Handy–Bessis bounds for the asymmetric double well 2x⁴ − 0.25x³ − 8x²

A particle on the whole line has H = p² + V, with V = 2x⁴ − 0.25x³ − 8x² and ħ = 2m = 1. V has a local minimum of −8.74 at x ≈ 1.46; a local minimum of −7.33 at x ≈ −1.37; a local maximum of 0 at x = 0. Bound the lowest level, E₀.

Bounds, including derived ones, are rounded outwards (lower ones down, upper ones up). Widths come from the printed numbers.

The lowest state has no node, so μₜ = ∫xᵗψ dx are the moments of a positive measure. For a test function h, (H − E)h = R with
  R = −h″ + (2x⁴ − 0.25x³ − 8x² − E)h.
At E = E₀, ∫Rψ dx = 0. Taking h = xᵗ gives
  2μₜ₊₄ − 0.25μₜ₊₃ − 8μₜ₊₂ − Eμₜ − t(t − 1)μₜ₋₂ = 0
With μ₀ = 1, in terms of E, μ₁, μ₂ and μ₃,
  μ₄ = 0.5E + 4μ₂ + 0.125μ₃
  μ₅ = (4E + 32Eμ₁ + 32μ₂ + 257μ₃)/64
  μ₆ = (512 + 1028E + 32Eμ₁ + 8224μ₂ + 256Eμ₂ + 513μ₃)/512
  μ₇ = (512 + 2052E + 12288μ₁ + 8224Eμ₁ + 16416μ₂ + 256Eμ₂ + 66305μ₃ + 2048Eμ₃)/4096

Their Hankel matrix must be positive. For instance,
  μ₂μ₄ − μ₃² = 0.5Eμ₂ + 4μ₂² + 0.125μ₂μ₃ − μ₃² ≥ 0
  μ₄μ₆ − μ₅² = (64E + 128E² − 4E²μ₁ + 512μ₂ + 2048Eμ₂ + 32E²μ₂ + 16μ₃ + 32Eμ₃ − 32E²μ₁² − 32Eμ₁μ₂ − 513Eμ₁μ₃ + 8192μ₂² + 256Eμ₂² + 256μ₂μ₃ + 8Eμ₂μ₃ − 2048μ₃²)/128 ≥ 0
Where that fails, some h has R > 0, which the integral above forbids at E₀. At E = −7,
  h = x⁶ − 10x⁴ + 30x² − 10x + 16
  h″ = 30x⁴ − 120x² + 60
  R = 2x¹⁰ − 0.25x⁹ − 28x⁸ + 2.5x⁷ + 147x⁶ − 27.5x⁵ − 305.5x⁴ + 76x³ + 202x² − 70x + 52
R is positive, with minimum 7.7 at x ≈ 1.48. As h > 0 too, the local energy E + R/h exceeds E, and E₀ > −7 (Barta).
At E = −2,
  h = x⁸ − 20x⁶ + 130x⁴ + 10x³ − 240x² − 60x − 140
  h″ = 56x⁶ − 600x⁴ + 1560x² + 60x − 480
  R = 2x¹² − 0.25x¹¹ − 48x¹⁰ + 5x⁹ + 422x⁸ − 12.5x⁷ − 1618.5x⁶ − 140x⁵ + 2515x⁴ + 535x³ − 920x² − 180x + 200
R is positive, with minimum 35 at x ≈ −1.79. Here h changes sign at x ≈ −2.01 and 2.20. Kept only where h < 0, so that hR < 0, the test function is a trial state of energy below E, so E₀ < −2.
The table has the best bounds found as more moments are used, each with an exactly checked h. Diagonalization guides the search for E. The interval's width is relative to the first excitation energy, E₁ − E₀ ≈ 1.25.

moments up to | matrix size | E₀ | width | seconds
x⁴ | 3 | ≥ −8.77 | — | 0.02
x⁶ | 4 | ≥ −8.77 | — | 0.02
x⁸ | 5 | ≥ −8.34 | — | 0.02
x¹⁰ | 6 | [−6.24, 0.58] | 5.5 | 0.03
x¹² | 7 | [−6.23, −2.87] | 2.7 | 0.03
x¹⁴ | 8 | [−5.87, −3.82] | 1.6 | 0.04
x¹⁶ | 9 | [−5.25, −4.16] | 0.87 | 0.04
x²⁰ | 11 | [−5.08, −4.83] | 0.20 | 0.07
x²⁴ | 13 | [−5.000, −4.949] | 0.041 | 0.1
x²⁸ | 15 | [−4.9698, −4.959] | 0.0086 | 0.1
x³² | 17 | [−4.9655, −4.9635] | 0.0016 | 0.2
x⁴⁰ | 21 | [−4.964967, −4.964910] | 4.6×10⁻⁵ | 0.4

Any positive factor may multiply both the measure and the test function, which changes the recursion. With moments up to x²⁰, and factors scaled to the diagonalized state's size:

factor | E₀ | width
exp(−0.06x²) | [−5.08, −4.87] | 0.17
exp(−0.14x²) | [−5.07, −4.91] | 0.13
exp(−0.3x²) | [−5.03, −4.937] | 0.074

With the factor exp(−0.3x²),
  R = −h″ + 1.2xh′ + (2x⁴ − 0.25x³ − 8.36x² + 0.6 − E)h
  2μₜ₊₄ − 0.25μₜ₊₃ − 8.36μₜ₊₂ + [0.6(2t + 1) − E]μₜ − t(t − 1)μₜ₋₂ = 0
At E = −5.8,
  h = x⁸ − 10x⁶ + 20x⁴ + 40x² + 15
  h′ = 8x⁷ − 60x⁵ + 80x³ + 80x
  h″ = 56x⁶ − 300x⁴ + 240x² + 80
  R = 2x¹² − 0.25x¹¹ − 28.36x¹⁰ + 2.5x⁹ + 139.6x⁸ − 5x⁷ − 279.2x⁶ − 10x⁵ + 219.6x⁴ − 3.75x³ − 13.4x² + 16
R is positive, with minimum 8.9 at x ≈ 1.38. Also h > 0, so E₀ > −5.8.

moments up to | E₀ with this factor | width | seconds
x⁴ | ≥ −8.96 | — | 0.02
x⁶ | [−7.61, 0.94] | 6.8 | 0.03
x⁸ | [−7.15, −1.32] | 4.7 | 0.04
x¹⁰ | [−6.31, −1.80] | 3.6 | 0.04
x¹² | [−5.53, −2.34] | 2.6 | 0.04
x¹⁴ | [−5.48, −4.02] | 1.2 | 0.05
x¹⁶ | [−5.20, −4.70] | 0.40 | 0.05
x²⁰ | [−5.03, −4.937] | 0.074 | 0.1
x²⁴ | [−4.971, −4.954] | 0.014 | 0.1
x²⁸ | [−4.9660, −4.9633] | 0.0022 | 0.2
x³² | [−4.96523, −4.96482] | 3.3×10⁻⁴ | 0.2
x⁴⁰ | [−4.9649287, −4.964920] | 7.0×10⁻⁶ | 0.4

Let E* be the lowest level for V = 2x⁴ − 0.25x³ − 4x². With test functions exp(−0.3x²) h,
  R = −h″ + 1.2xh′ + (2x⁴ − 0.25x³ − 4.36x² + 0.6 − E)h
  2μₜ₊₄ − 0.25μₜ₊₃ − 4.36μₜ₊₂ + [0.6(2t + 1) − E]μₜ − t(t − 1)μₜ₋₂ = 0
  μ₄ = −0.3 + 0.5E + 2.18μ₂ + 0.125μ₃
  μ₅ = (−60 + 100E − 1440μ₁ + 800Eμ₁ + 436μ₂ + 3513μ₃)/1600
  μ₆ = (109220 + 351300E − 36000μ₁ + 20000Eμ₁ + 1051668μ₂ + 160000Eμ₂ + 175025μ₃)/320000
At E = −0.6,
  h = x⁶ − 0.5x⁵ − 7x⁴ + x³ + 11x² + 2x + 19
  h′ = 6x⁵ − 2.5x⁴ − 28x³ + 3x² + 22x + 2
  h″ = 30x⁴ − 10x³ − 84x² + 6x + 22
  R = 2x¹⁰ − 1.25x⁹ − 18.235x⁸ + 5.93x⁷ + 60.67x⁶ − 6.71x⁵ − 82.46x⁴ + 1.33x³ + 40.76x² − 1.2x + 0.8
R is positive, with minimum 0.79 at x ≈ 0.0147. Also h > 0, so E* > −0.6.
At E = 2,
  h = x² − 3
  h′ = 2x
  h″ = 2
  R = 2x⁶ − 0.25x⁵ − 10.36x⁴ + 0.75x³ + 14.08x² + 2.2
R is positive, with minimum 2.2 at x = 0. Here h changes sign at x ≈ ±1.73, so E* < 2.
Moments up to x⁴⁰ put E* in [−0.29405366, −0.29405341], and E* − E₀ in [4.67086634, 4.67087529].